Order of two Bloch levels at X in a rectangular lattice with plane group p2mm

A particle in the infinite continuum has H = −∇² + V, with

V = −0.3 C₁ + 0.2 C₂
C₁ = cos y
C₂ = cos x cos y

The coordinates are the phases bᵢ·r of the cell's reciprocal basis, so ∇² = ∂x² + 0.5∂y², with energies in units of ħ²b₁²/2m. Reciprocal vectors G = (h, j) have integer entries, and |G|² = h² + 0.5j².

At Bloch vector k = (1/2, 0), sector A is even under (x, y) → (−x, y) and (−x, −y). Sector B is odd under (−x, y) and (−x, −y). Bound their lowest levels, E_A and E_B, and Δ = E_B − E_A.

Bounds are rounded outwards (lower ones down, upper ones up). Percentages, and bounds on Δ for this V, come from the printed numbers.

Term by term, V ≥ v = −(0.3×1 + 0.2×1) = −0.5.

Sector A has symmetrized waves of kinetic energy 0.25, 0.75, 2.25, …, of which six are needed.

function | kinetic energy t | mean square
f₁ = cos(x/2) | 0.25 | 1/2
f₂ = cos(x/2) cos y | 0.75 | 1/4
f₃ = cos(3x/2) | 2.25 | 1/2
f₄ = cos(x/2) cos 2y | 2.25 | 1/4
f₅ = cos(3x/2) cos y | 2.75 | 1/4
f₆ = cos(3x/2) cos 2y | 4.25 | 1/4

C₁f₁ = f₂
C₂f₁ = (1/2) f₂ + (1/2) f₅
Vf₁ = −0.2 f₂ + 0.1 f₅
C₁f₂ = (1/2) f₁ + (1/2) f₄
C₂f₂ = (1/4) f₁ + (1/4) f₃ + (1/4) f₄ + (1/4) f₆
Vf₂ = −0.1 f₁ + 0.05 f₃ − 0.1 f₄ + 0.05 f₆

So f₁ has energy θ = 0.25, and squared couplings (after normalization) w₂ = 0.2²/2 = 0.02 and w₅ = 0.1²/2 = 0.005. Orthogonal to f₁ and f₂, H ≥ t + v ≥ 2.25 − 0.5 = 1.75. So E = 0.209 is a lower bound if the Schur complement of H − E on f₁ and f₂ is nonnegative. Each other function lowers that by at most the product of its couplings over t + v − E, which leaves 1/2 × [[a, b], [b, c]], with
a = 0.041 − 0.005/2.041 ≥ 0.0385
c = 0.2705 − 0.0075/1.541 − 0.00125/3.541 ≥ 0.2652
b = −0.1
As a > 0 and ac ≥ b², E_A ≥ 0.209. From above, f₁ + u f₂ has energy (0.25 − 0.2 u + 0.375 u²)/(1 + 0.5 u²), and u = 0.37 gives E_A ≤ 0.213.

Sector B starts at t = 0.25, 0.75, 2.25, …, of which six are needed.

function | t | mean square
g₁ = sin(x/2) | 0.25 | 1/2
g₂ = sin(x/2) cos y | 0.75 | 1/4
g₃ = sin(3x/2) | 2.25 | 1/2
g₄ = sin(x/2) cos 2y | 2.25 | 1/4
g₅ = sin(3x/2) cos y | 2.75 | 1/4
g₆ = sin(3x/2) cos 2y | 4.25 | 1/4

C₁g₁ = g₂
C₂g₁ = −(1/2) g₂ + (1/2) g₅
Vg₁ = −0.4 g₂ + 0.1 g₅
C₁g₂ = (1/2) g₁ + (1/2) g₄
C₂g₂ = −(1/4) g₁ + (1/4) g₃ − (1/4) g₄ + (1/4) g₆
Vg₂ = −0.2 g₁ + 0.05 g₃ − 0.2 g₄ + 0.05 g₆

Here θ = 0.25, and w₂ = 0.4²/2 = 0.08 and w₅ = 0.1²/2 = 0.005. Keeping g₁ and g₂, with E = 0.115 below 2.25 − 0.5:
a = 0.135 − 0.005/2.135 ≥ 0.1326
c = 0.3175 − 0.0225/1.635 − 0.00125/3.635 ≥ 0.3033
b = −0.2
As a > 0 and ac ≥ b², E_B ≥ 0.115. From above, g₁ + u g₂ has energy (0.25 − 0.4 u + 0.375 u²)/(1 + 0.5 u²), and u = 0.64 gives E_B ≤ 0.123.

So far −0.098 ≤ Δ ≤ −0.086, which already puts B lower. Now let P project on a sector's n functions of least kinetic energy, listed above or not. Ritz's upper bound ignores the rest. Schur's lower bound keeps the couplings to them, but lowers V to −0.5 among them. Aronszajn's lowers W = V + 0.5 ≥ 0 to WP(PWP)⁻¹PW, and also bounds the second level, which Temple's inequality needs.

sector | n | Ritz (upper) | Schur | Aronszajn | Temple | (upper − best lower)/splitting | time
A | 1 | 0.25 | 0.10 | 0.12 | 0.09 | 139% | 3 ms
A | 4 | 0.2123 | 0.2097 | 0.2098 | 0.2031 | 2.7% | 3 ms
A | 10 | 0.21022059 | 0.21022029 | 0.21022029 | 0.21021675 | 0.00032% | 3 ms
B | 1 | 0.25 | −0.04 | 0.03 | 0.02 | 236% | 3 ms
B | 4 | 0.1189 | 0.1164 | 0.1166 | 0.1116 | 2.5% | 2 ms
B | 10 | 0.11686501 | 0.11686472 | 0.11686472 | 0.11686199 | 0.00031% | 3 ms

Hence −0.09335587 ≤ Δ ≤ −0.09335528, and B is lower. Among all the levels at this k (uncertified), E_A is band 2 and E_B is band 1.

First-order perturbation theory gives Δ = 0, missing the splitting. Second order gives 0.25 − 0.02/0.5 − 0.005/2.5 ≈ 0.2080 for A, which is provably too low, by about 2.4% of |Δ|. For B it gives 0.25 − 0.08/0.5 − 0.005/2.5 ≈ 0.0880, which is provably too low, by about 31% of |Δ|.

With λV in place of V, the two unrounded second-order sums predict Δ ≈ −0.12 λ².

λ | predicted | certified Δ
−1 | −0.120 | [−0.0934, −0.0933]
0.25 | −0.00750 | [−0.00735, −0.00734]
0.5 | −0.0300 | [−0.0278, −0.0277]
1 | −0.120 | [−0.0934, −0.0933]
2 | −0.480 | [−0.259, −0.258]
4 | −1.92 | [−0.603, −0.602]